Weighted clusters for the spin-1/2 Heisenberg model on a partly bond-decorated star lattice, J = (1, 1)

Spins 1/2 sit on the infinite star lattice with an extra site on each bond of one kind. Its 2D cell has nine sites (A1 to A6, B1 to B3), and B1(1,0) is B1 shifted by (1,0) cells. Each cell's twelve bonds form two symmetry classes:
class 1, J₁ = 1: A1–A2, A1–A3, A2–A3, A4–A5, A4–A6, A5–A6 (original bonds, making triangles)
class 2, J₂ = 1: A1–B3, A2–B2, A3–B1, A4–B2, A5–B1(1,0), A6–B3(0,1) (making three-site paths)
H = Σ J Sᵢ·Sⱼ counts each bond once, with ħ = 1. Bound the ground-state energy per site, e.

Bounds are rounded outwards (lower ones down, upper ones up), and a tiny safety margin can shift even round values. Gaps and percentages come from the printed numbers.

Let c₁, c₂ be the means of ⟨S·S⟩ over each class. Then e = (2/3)c₁ + (2/3)c₂. Adding angular momenta shows 2c₂ ≥ −1 on a two-arm star (B1, A3, A5(−1,0)) and 3c₁ ≥ −3/4 on a triangle (A1, A2, A3). Multiplying by 1/3 and 2/9 and summing gives e ≥ −0.5000.

Any state bounds e from above. These repeat a unit along the given cell vectors, perhaps with commuting or disjoint gates on top, so that interval arithmetic can evaluate them on the infinite lattice.
optimized unit | repeated by | e ≤
nine unentangled spins | (1,0) (0,1) | −0.25 + 10⁻⁶
nine spins with 12 commuting gates exp(−iθSᶻSᶻ), one a bond, in local axes | (1,0) (0,1) | −0.3972
one 14-site and one 13-site cluster | (1,0) (1,−3) | −0.4104
one 14-site and one 13-site cluster joined by four 4-site and one 2-site gate | (1,0) (1,−3) | −0.4302

For Anderson's cluster bound, spread one cell's total couplings, 6 for c₁ and 6 for c₂, over the matching terms in a cluster, to make an operator W. Averaged over its symmetry copies, ⟨W⟩ = 9e in the ground state, so e ≥ λ/9 for its lowest eigenvalue λ. The weights can be tuned, and other terms added with weights that cancel over equivalent places, since neither changes that average. These are six of 38 clusters tried with tuned weights, each the best trade-off of bound and simplicity in its size range, except II, picked as a weaker contrast:
I, A1 with its three neighbours and one further site: A1, B3, A6(0,−1), A2, A3
II, a class-1 triangle with its three neighbours: A1, A2, A3, B1, B2, B3
III, A1 with its three neighbours and four further sites: A1, B3, A2, A3, B1, B2, A4, A5(−1,0)
IV, a class-1 triangle with its three neighbours and three further sites: A1, A2, A3, B1, B2, B3, A4, A5(−1,0), A6(0,−1)
V, A1 with its three neighbours and nine further sites: A1, B3, A6(0,−1), A2, A3, B1, B2, A4(0,−1), A5(0,−1), A4, A5(−1,0), B2(0,−1), B1(1,−1)
VI, B1 with its two neighbours and twelve further sites: B1, A3, A5(−1,0), A1, A2, A4(−1,0), A6(−1,0), B2, B3, B2(−1,0), B3(−1,1), A4, A2(−1,0), A6(0,−1), A1(−1,1)

The table has certified lower bounds on e, with the number of free weights in brackets. The gap is from a row's best bound to the best trial state's energy, relative to that energy's magnitude, 0.4302.
cluster | sites | bonds by class | equal weights | tuned weights | added pair terms | added four-site terms | gap | seconds
I | 5 | 3+2 | −0.5001 | −0.4726 (2) | none free | none free | 9.9% | <0.1
II | 6 | 3+3 | −0.5556 | none free | none free | none free | 29% | <0.1
III | 8 | 3+5 | −0.4965 | −0.4605 (3) | −0.4602 (8) | −0.4552 (51) | 5.8% | 0.2
IV | 9 | 3+6 | −0.4694 | −0.4552 (1) | none free | none free | 5.8% | <0.1
V | 13 | 6+8 | −0.4786 | −0.4538 (7) | −0.4516 (25) | not run | 5.0% | 2
VI | 15 | 6+10 | −0.4651 | −0.4514 (3) | −0.4506 (12) | not run | 4.7% | 12
On VI, tuned weights close 39% of the gap from −0.4651 and added pair terms 2.3%. The 5 sites of I beat the 6 of II by 0.083.

Number the sites of IV from 1 to 9. Each row's terms share its weight evenly.
for | terms | equal weight | mean in a ground state of that W | tuned weight
c₁ | 1–2, 1–3, 2–3 | 6 | −0.237 | 6
c₂ | 1–6, 2–5, 3–4 | 3 | −0.320 | 3.8
c₂ | 4–8, 5–7, 6–9 | 3 | −0.614 | 2.2
Equal weights let c₂ be −0.614 on 4–8 but −0.320 on the equivalent 1–6. Tuning gives these two terms the weights 0.73 and 1.3, and both means become −0.466 in a mixture of the tuned W's lowest states. For total Sᶻ = 1/2, 3/2, 5/2, 7/2, 9/2, W's lowest levels are −4.0966, −3.7830, −2.4878, −0.7797, 3.0000. With these rounded weights, interval Cholesky factorization proves W ≥ −4.0966, so e ≥ −0.4552.

The best lower bound is the table's entry for VI with added pair terms, whose certificate isn't printed. So −0.4506 ≤ e ≤ −0.4302, which is 0.1802 to 0.2006 below the unentangled state's −0.25. Diagonalizing 18 sites with periods (1,0) (1,−2) gives an uncertified −0.4459.
uncertified mean | optimum of cluster VI | best trial state | difference × coefficient in e
c₁ | −0.2105 | −0.1953 | 0.0101
c₂ | −0.4653 | −0.4501 | 0.0101
The last column adds up to 0.0202, which differs from cluster VI's gap of 0.0204 owing to rounding.

Retuning cluster V, without added terms, at other values of J₂ gives these bounds, beside its uncertified means:
J₂ | e ≥ | c₁ | c₂
0.25 | −0.2307 | −0.24 | −0.41
0.5 | −0.3017 | −0.23 | −0.44
0.75 | −0.3766 | −0.22 | −0.46
1.25 | −0.5324 | −0.21 | −0.47
1.5 | −0.6119 | −0.20 | −0.48
2 | −0.7727 | −0.19 | −0.49
Used as a trial state at another J₂, the original ground state has energy e + ((2/3)c₂)(J₂ − 1), which can't be below that row's bound. Since e ≤ −0.4302, J₂ = 2 gives c₂ ≥ (−0.7727 + 0.4302)/(2/3) ≥ −0.514 and J₂ = 0.25 gives c₂ ≤ (−0.2307 + 0.4302)/(−0.5) ≤ −0.399.